Power iteration with two-sided bounds for Rydberg atoms with blockade on a graph of seven sites and twelve bonds

The bonds ⟨ij⟩ are 1–2, 1–3, 1–4, 2–3, 2–4, 2–5, 3–4, 3–5, 4–5, 4–6, 4–7, 6–7. Each atom is 0 or 1 (excited, at energy δ), and bonded atoms are never both excited. Each allowed flip has amplitude −g. Enclose the lowest eigenvalue E₀ for
  (a) g = 3; δ = 1
  (b) g = 1; δ = −1
  (c) g = 1; δ = 0

Bounds are rounded outwards (lower ones down, upper ones up). Percentages come from the rounded numbers as printed.

(a) No off-diagonal element is positive, so by Perron–Frobenius some ground state is nonnegative and has every symmetry. Up to the site permutations (1 5), (2 3) and (6 7), the amplitudes (with their weights) are ψ₁ on 0000000 (1), ψ₂ on 1000000 (2), ψ₃ on 0100000 (2), ψ₄ on 0001000 (1), ψ₅ on 0000010 (2), ψ₆ on 1000100 (1), ψ₇ on 1000010 (4), ψ₈ on 0100010 (4), ψ₉ on 1000110 (2). The weight w counts the configurations that share an amplitude. H is symmetric for the squared norm Σ wψ², and ⟨H⟩ = Σ wψ(Hψ)/Σ wψ². On the amplitudes, H acts as
  (Hψ)₁ = −6ψ₂ − 6ψ₃ − 3ψ₄ − 6ψ₅
  (Hψ)₂ = −3ψ₁ + ψ₂ − 3ψ₆ − 6ψ₇
  (Hψ)₃ = −3ψ₁ + ψ₃ − 6ψ₈
  (Hψ)₄ = −3ψ₁ + ψ₄
  (Hψ)₅ = −3ψ₁ + ψ₅ − 6ψ₇ − 6ψ₈
  (Hψ)₆ = −6ψ₂ + 2ψ₆ − 6ψ₉
  (Hψ)₇ = −3ψ₂ − 3ψ₅ + 2ψ₇ − 3ψ₉
  (Hψ)₈ = −3ψ₃ − 3ψ₅ + 2ψ₈
  (Hψ)₉ = −3ψ₆ − 6ψ₇ + 3ψ₉

For any positive ψ, E₀ lies between the least and the greatest ratio Hψ/ψ (Collatz–Wielandt), taken entry by entry. A well-chosen constant minus H amplifies the ground state, at least for the first few steps. Apply 3 − H repeatedly, removing common factors. Each row gives valid bounds, rounded outwards, with the first entry that sets each, and the best are kept:
ψ | Hψ | least ratio | greatest ratio
(1, 1, 1, 1, 1, 1, 1, 1, 1) | (−21, −11, −8, −2, −14, −10, −7, −4, −6) | −21.0000 (ψ₁) | −2.0000 (ψ₄)
(24, 14, 11, 5, 17, 13, 10, 7, 9) | (−267, −157, −103, −67, −157, −112, −100, −70, −72) | −13.4000 (ψ₄) | −8.0000 (ψ₉)
(339, 199, 136, 82, 208, 151, 130, 91, 99) | (−3504, −2051, −1427, −935, −2135, −1486, −1258, −850, −936) | −11.4025 (ψ₄) | −9.3406 (ψ₈)
The last ψ has ⟨H⟩ = −4730402/467494 ≤ −10.1186.

Hence −11.4025 ≤ E₀ ≤ −10.1186, a gap of 13% of the trial energy's depth below the best unsymmetrized configuration (at 0). Numerically (uncertified) E₀ ≈ −10.1353, so the lower bound has 99% of the slack.

(b) Now
  (Hψ)₁ = −2ψ₂ − 2ψ₃ − ψ₄ − 2ψ₅
  (Hψ)₂ = −ψ₁ − ψ₂ − ψ₆ − 2ψ₇
  (Hψ)₃ = −ψ₁ − ψ₃ − 2ψ₈
  (Hψ)₄ = −ψ₁ − ψ₄
  (Hψ)₅ = −ψ₁ − ψ₅ − 2ψ₇ − 2ψ₈
  (Hψ)₆ = −2ψ₂ − 2ψ₆ − 2ψ₉
  (Hψ)₇ = −ψ₂ − ψ₅ − 2ψ₇ − ψ₉
  (Hψ)₈ = −ψ₃ − ψ₅ − 2ψ₈
  (Hψ)₉ = −ψ₆ − 2ψ₇ − 3ψ₉

Apply −H repeatedly:
ψ | Hψ | least ratio | greatest ratio
(1, 1, 1, 1, 1, 1, 1, 1, 1) | (−7, −5, −4, −2, −6, −6, −5, −4, −6) | −7.0000 (ψ₁) | −2.0000 (ψ₄)
(7, 5, 4, 2, 6, 6, 5, 4, 6) | (−32, −28, −19, −9, −31, −34, −27, −18, −34) | −5.6667 (ψ₆) | −4.5000 (ψ₄)
(32, 28, 19, 9, 31, 34, 27, 18, 34) | (−165, −148, −87, −41, −153, −192, −147, −86, −190) | −5.6471 (ψ₆) | −4.5555 (ψ₄)
(165, 148, 87, 41, 153, 192, 147, 86, 190) | (−817, −799, −424, −206, −784, −1060, −785, −412, −1056) | −5.5579 (ψ₉) | −4.7906 (ψ₈)
The last ψ has ⟨H⟩ = (−134805 − 236504 − 73776 − 8446 − 239904 − 203520 − 461580 − 141728 − 401280)/(27225 + 43808 + 15138 + 1681 + 46818 + 36864 + 86436 + 29584 + 72200) ≤ −5.2856.

Hence −5.5579 ≤ E₀ ≤ −5.2856, a gap of 12% of the trial energy's depth below the best unsymmetrized configuration (at −3). Numerically E₀ ≈ −5.3337, so the lower bound has 82% of the slack.

(c) Now
  (Hψ)₁ = −2ψ₂ − 2ψ₃ − ψ₄ − 2ψ₅
  (Hψ)₂ = −ψ₁ − ψ₆ − 2ψ₇
  (Hψ)₃ = −ψ₁ − 2ψ₈
  (Hψ)₄ = −ψ₁
  (Hψ)₅ = −ψ₁ − 2ψ₇ − 2ψ₈
  (Hψ)₆ = −2ψ₂ − 2ψ₉
  (Hψ)₇ = −ψ₂ − ψ₅ − ψ₉
  (Hψ)₈ = −ψ₃ − ψ₅
  (Hψ)₉ = −ψ₆ − 2ψ₇

Apply −H repeatedly:
ψ | Hψ | least ratio | greatest ratio
(1, 1, 1, 1, 1, 1, 1, 1, 1) | (−7, −4, −3, −1, −5, −4, −3, −2, −3) | −7.0000 (ψ₁) | −1.0000 (ψ₄)
(7, 4, 3, 1, 5, 4, 3, 2, 3) | (−25, −17, −11, −7, −17, −14, −12, −8, −10) | −7.0000 (ψ₄) | −3.3333 (ψ₉)
(25, 17, 11, 7, 17, 14, 12, 8, 10) | (−97, −63, −41, −25, −65, −54, −44, −28, −38) | −3.8800 (ψ₁) | −3.5000 (ψ₈)
(97, 63, 41, 25, 65, 54, 44, 28, 38) | (−363, −239, −153, −97, −241, −202, −166, −106, −142) | −3.8800 (ψ₄) | −3.7076 (ψ₅)
(363, 239, 153, 97, 241, 202, 166, 106, 142) | (−1363, −897, −575, −363, −907, −762, −622, −394, −534) | −3.7723 (ψ₆) | −3.7169 (ψ₈)
The last ψ has ⟨H⟩ = −2457514/654700 ≤ −3.7536.

Hence −3.7723 ≤ E₀ ≤ −3.7536, a gap of 0.50% of the trial energy's depth below the best unsymmetrized configuration (at 0). Numerically E₀ ≈ −3.7537, so the lower bound has over 99% of the slack.